H beside a point charge of −0.25 at a separation of 4, lowest π state: a two-sided bound from Temple's inequality, and the terms that raise the lower bound

An electron moves around two fixed point charges on the z axis: A, of charge 1, at z = −2, and B, of charge −0.25, at z = 2. Its distances are a from A and b from B. E is the lowest level with angular momentum 1 about the z axis. In atomic units, without the constant Coulomb energy between A and B,
  H = −∇²/2 + V, with V = 1/(4b) − 1/a.
The task is to bound E from both sides, without a basis set. Proved bounds are rounded outwards at each step, starting from unrounded values. The window and the final percentages come from the printed energies, and a number after “at most” is rounded up.

The configurations are |a − b| ≤ 4 ≤ a + b. Let c = (a² + b² − 16)/(2ab), the cosine of the angle between the directions to A and B. The lowest state is unique and has no nodes beyond those that its symmetry forces, so it is χ times a function of a and b, where χ = x + iy. As ∇²χ = 0, ∇²(χf) = χΔf, where Δf = ∇²f + 2∇χ·∇f/χ. Then
  |∇a|² = 1, |∇b|² = 1, ∇a·∇b = c, Δa = 4/a, Δb = 4/b.

Let E₁ be the next level among states of this form, or the start of their continuum if there is none. On these states (H − E)(H − E₁) ≥ 0, as no level lies between. For a trial state with mean ⟨H⟩ < E₁ and variance σ² = ⟨H²⟩ − ⟨H⟩², that gives
  ⟨H⟩ − σ²/(E₁ − ⟨H⟩) ≤ E ≤ ⟨H⟩ (Temple's inequality).
E₁ may be replaced by a proved lower bound that is still above ⟨H⟩, but not by a variational estimate, which is too high. So first bound E₁ from below.

Leaving out the nonnegative term 1/(4b) can only lower each level. What is left is K = −∇²/2 − 1/a. This is hydrogen-like, with levels −1/(2n²), and among all states with this angular momentum about the axis there is one with n = 2 below those with n = 3. This proves E₁ ≥ −1/18 ≥ −0.0556.

So use E₁ ≥ −0.0556. Now take ψ = χP exp(−S). For any function g,
  H(χg exp(−S)) = χ(Wg + ∇S·∇g − Δg/2) exp(−S), with W = V + ΔS/2 − |∇S|²/2.
The variance is the mean square of Hψ/ψ − ⟨H⟩, the deviation of the local energy. Each round shows how much of it lies in a few regions, but chooses its term by scanning a fixed list of 15 terms for P and 3 for S, with S limited to three terms in all. A constant in a denominator is tried at two values, and the better is used. Terms are ranked by the lower bound that they give. The best term, one of the next four, the one with the lowest ⟨H⟩ and a few drawn at random are shortlisted and optimized more thoroughly, and the best of them is kept. A large variational calculation, which is no part of the proof, is done first to set the regions and the constants, to measure gains and to judge when to stop.
The tables below are only computed. Those of the shortlists use unrounded values, and leave out near-ties with the best. For each state that is kept, P is optimized again after S is rounded, and ⟨H⟩ and σ² are enclosed by quadrature with rigorous error bounds.

Start with S = 0.505a − 0.07b and P = 1. The local energy is
  W = 0.01/a + 0.11/b − 0.1299625 + 0.03535c,
so its mean and variance follow from those of its terms, which are shown rounded:
  term | mean | covariances with the terms so far
  1/a | 0.225520 | 0.017860
  1/b | 0.1596409 | 0.0048130, 0.0042517
  c | 0.770855 | −0.019443, −0.012604, 0.050193
Then ⟨H⟩ ≈ −0.0828971 and σ² ≤ 1.48×10⁻⁵. Temple's correction is at most 1.48×10⁻⁵/0.0272 ≤ 5.45×10⁻⁴, which proves −0.083443 ≤ E ≤ −0.082897.

Round 1. Of four regions, which may overlap, those with the most variance are:
  region | probability | share of σ² | mean deviation there
  a < 2.5 | 8% | 34% | −0.0014
  b < 2 | under 0.5% | 18% | 0.025
  c < 0.4 | 7% | 39% | −0.0043
With S = αa + βb, some shortlisted terms for P have these values of ∇S·∇g − Δg/2:
  g = ab: −2a/b − 2b/a − c + αb + βa + αac + βbc
  g = 1/(3 + b)³: 6/(b(3 + b)⁴) − 3β/(3 + b)⁴ − 3αc/(3 + b)⁴ − 6/(3 + b)⁵
  g = 1/(10 + a): 2/(a(10 + a)²) − α/(10 + a)² − βc/(10 + a)² − 1/(10 + a)³
  g = b(a − b)²: −2a²/b + 10a + 4b²/a − 14b − 2ac + 4bc + 2αab − 2αb² + βa² − 4βab + 3βb² + αa²c − 4αabc + 3αb²c + 2βabc − 2βb²c
  g = a: −2/a + α + βc
  g = 1/(a + b): 2/(a(a + b)²) + 2/(b(a + b)²) − α(1 + c)/(a + b)² − β(1 + c)/(a + b)² − 2(1 + c)/(a + b)³
With all the parameters optimized again for each shortlisted term:
  term | its coefficient | ⟨H⟩ | σ² | lower bound
  ab in P | 0.0050 | −0.0829048 | 7.40×10⁻⁶ | −0.083176
  1/(3 + b)³ in P | −2.0 | −0.0828845 | 1.45×10⁻⁵ | −0.083414
  1/(10 + a) in P | 2.9 | −0.0829148 | 1.36×10⁻⁵ | −0.083412
  b(a − b)² in P | −0.00051 | −0.0829071 | 8.28×10⁻⁶ | −0.083210
  (a − b)² in S | 0.0035 | −0.0829091 | 5.16×10⁻⁶ | −0.083098
  a in P | no gain (meaning under about 1% of what is left to gain)
  1/(a + b) in P | 0.30 | −0.0829262 | 1.12×10⁻⁵ | −0.083336
Keep (a − b)² in S, although 1/(a + b) in P gives a lower ⟨H⟩. Rounded, S = 0.518a − 0.08b + 0.0035(a − b)² and P = 1.
Then ⟨H⟩ ≈ −0.0829031 and σ² ≤ 5.36×10⁻⁶. Temple's correction is at most 5.36×10⁻⁶/0.0273 ≤ 1.97×10⁻⁴, which proves −0.083101 ≤ E ≤ −0.082903.

Round 2. Of four regions, which may overlap, those with the most variance are:
  region | probability | share of σ² | mean deviation there
  a < 2.5 | 8% | 23% | within ±0.00005
  a > 10 | 6% | 22% | −0.0044
  c < 0.4 | 7% | 21% | −0.0015
With S = αa + βb + γ(a − b)², some shortlisted terms for P have these values of ∇S·∇g − Δg/2:
  g = a: −2/a + α + 2γ(1 − c)(a − b) + βc
  g = a²: −5 + 2αa + 4γa(1 − c)(a − b) + 2βac
  g = (a + b)²: −4(a + b)/a − 4(a + b)/b − 2(1 + c) + 2α(1 + c)(a + b) + 2β(1 + c)(a + b)
With all the parameters optimized again for each shortlisted term:
  term | its coefficient | ⟨H⟩ | σ² | lower bound
  a in P | no gain
  a² in P | 0.0018 | −0.08294753 | 1.50×10⁻⁶ | −0.0830022
  (a + b)² in P | 0.00065 | −0.08295231 | 8.45×10⁻⁷ | −0.0829832
Keep (a + b)² in P. Rounded, S = 0.528a − 0.07b + 0.0036(a − b)² and P = 1 + 0.00067(a + b)².
Then ⟨H⟩ ≈ −0.08295193 and σ² ≤ 8.60×10⁻⁷. Temple's correction is at most 8.60×10⁻⁷/0.0273 ≤ 3.16×10⁻⁵, which proves −0.0829836 ≤ E ≤ −0.0829519.

Round 3. Of four regions, which may overlap, those with the most variance are:
  region | probability | share of σ² | mean deviation there
  a < 2.5 | 8% | 24% | 0.0003
  a > 10 | 7% | 22% | 0.0015
  c < 0.4 | 7% | 26% | −0.0001
With S = αa + βb + γ(a − b)², some shortlisted terms for P have these values of ∇S·∇g − Δg/2:
  g = (a + b)³: −6(a + b)²/a − 6(a + b)²/b − 6(1 + c)(a + b) + 3α(1 + c)(a + b)² + 3β(1 + c)(a + b)²
  g = b: −2/b + β + 2γ(a − b)(c − 1) + αc
  g = ab: −2a/b − 2b/a − c + αb + βa + 2γa(a − b)(c − 1) + 2γb(1 − c)(a − b) + αac + βbc
  g = 1/(a + b): 2/(a(a + b)²) + 2/(b(a + b)²) − α(1 + c)/(a + b)² − β(1 + c)/(a + b)² − 2(1 + c)/(a + b)³
With all the parameters optimized again for each shortlisted term:
  term | its coefficient | ⟨H⟩ | σ² | lower bound
  (a + b)³ in P | −0.000011 | −0.08295541 | 5.26×10⁻⁷ | −0.0829746
  b in P | 0.024 | −0.08295507 | 5.43×10⁻⁷ | −0.0829749
  ab in P | no gain
  1/(a + b) in P | 0.17 | −0.08295568 | 4.62×10⁻⁷ | −0.0829726
Keep 1/(a + b) in P. Rounded, S = 0.52a − 0.079b + 0.0037(a − b)² and P = 1 + 0.00031(a + b)² + 0.17/(a + b).
Then ⟨H⟩ ≈ −0.08295570 and σ² ≤ 4.69×10⁻⁷. Temple's correction is at most 4.69×10⁻⁷/0.0273 ≤ 1.72×10⁻⁵, which proves −0.0829729 ≤ E ≤ −0.0829556.

Round 4. Of four regions, which may overlap, those with the most variance are:
  region | probability | share of σ² | mean deviation there
  a < 2.5 | 8% | 24% | 0.0002
  b < 2 | under 0.5% | 26% | 0.0030
  c < 0.4 | 7% | 34% | −0.0002
With S = αa + βb + γ(a − b)², some shortlisted terms for P have these values of ∇S·∇g − Δg/2:
  g = 1/(3 + b)³: 6/(b(3 + b)⁴) − 3β/(3 + b)⁴ + 6γ(1 − c)(a − b)/(3 + b)⁴ − 3αc/(3 + b)⁴ − 6/(3 + b)⁵
  g = 1/(3 + b)²: 4/(b(3 + b)³) − 2β/(3 + b)³ + 4γ(1 − c)(a − b)/(3 + b)³ − 2αc/(3 + b)³ − 3/(3 + b)⁴
With all the parameters optimized again for each shortlisted term:
  term | its coefficient | ⟨H⟩ | σ² | lower bound
  (a + b)³ in P | −0.0000049 | −0.08295609 | 4.21×10⁻⁷ | −0.0829715
  1/(3 + b)³ in P | −0.84 | −0.08295556 | 4.11×10⁻⁷ | −0.0829706
  b(a − b)² in P | 0.00019 | −0.08295512 | 3.26×10⁻⁷ | −0.0829670
  1/(3 + b)² in P | −0.28 | −0.08295551 | 4.27×10⁻⁷ | −0.0829711
  b in P | 0.019 | −0.08295595 | 4.27×10⁻⁷ | −0.0829715
Keep b(a − b)² in P, although (a + b)³ in P gives a lower ⟨H⟩. Rounded, S = 0.52a − 0.078b + 0.0044(a − b)² and P = 1 + 0.00032(a + b)² + 0.17/(a + b) + 0.00018b(a − b)².
Then ⟨H⟩ ≈ −0.08295517 and σ² ≤ 3.27×10⁻⁷. Temple's correction is at most 3.27×10⁻⁷/0.0273 ≤ 1.20×10⁻⁵, which proves −0.0829672 ≤ E ≤ −0.0829551.

Round 5. Of four regions, which may overlap, those with the most variance are:
  region | probability | share of σ² | mean deviation there
  a < 2.5 | 8% | 21% | 0.00004
  b < 2 | under 0.5% | 17% | 0.0022
  c < 0.4 | 7% | 20% | −0.00008
With S = αa + βb + γ(a − b)², some shortlisted terms for P have these values of ∇S·∇g − Δg/2:
  g = 1/(20 + b)²: 4/(b(20 + b)³) − 2β/(20 + b)³ + 4γ(1 − c)(a − b)/(20 + b)³ − 2αc/(20 + b)³ − 3/(20 + b)⁴
With all the parameters optimized again for each shortlisted term:
  term | its coefficient | ⟨H⟩ | σ² | lower bound
  (a − b)/(a + b) in P | −0.012 | −0.082955324 | 2.75×10⁻⁷ | −0.08296539
  (a + b)³ in P | −0.0000057 | −0.082955549 | 2.76×10⁻⁷ | −0.08296565
  1/(20 + b)² in P | −67 | −0.082955437 | 2.41×10⁻⁷ | −0.08296424
  a(a − b)² in P | −0.00023 | −0.082956285 | 6.82×10⁻⁸ | −0.08295878
  a in P | 0.013 | −0.082955282 | 2.95×10⁻⁷ | −0.08296606
Keep a(a − b)² in P. Rounded, S = 0.519a − 0.0783b + 0.0044(a − b)² and P = 1 + 0.00031(a + b)² + 0.17/(a + b) + 0.00024b(a − b)² − 0.00023a(a − b)².
Then ⟨H⟩ ≈ −0.082956157 and σ² ≤ 7.26×10⁻⁸. Temple's correction is at most 7.26×10⁻⁸/0.0273 ≤ 2.66×10⁻⁶, which proves −0.08295882 ≤ E ≤ −0.08295615.
Only five rounds were planned, so stop here.

The window is 2.7×10⁻⁶ wide, at most 3.3×10⁻⁵ of the binding energy below the continuum for this symmetry at 0. The large variational calculation gives E ≈ −0.08295674 and E₁ ≤ −0.0343 (computed). So 78% of the window lies below E, and a better bound on E₁ could cut Temple's correction by at most 44%.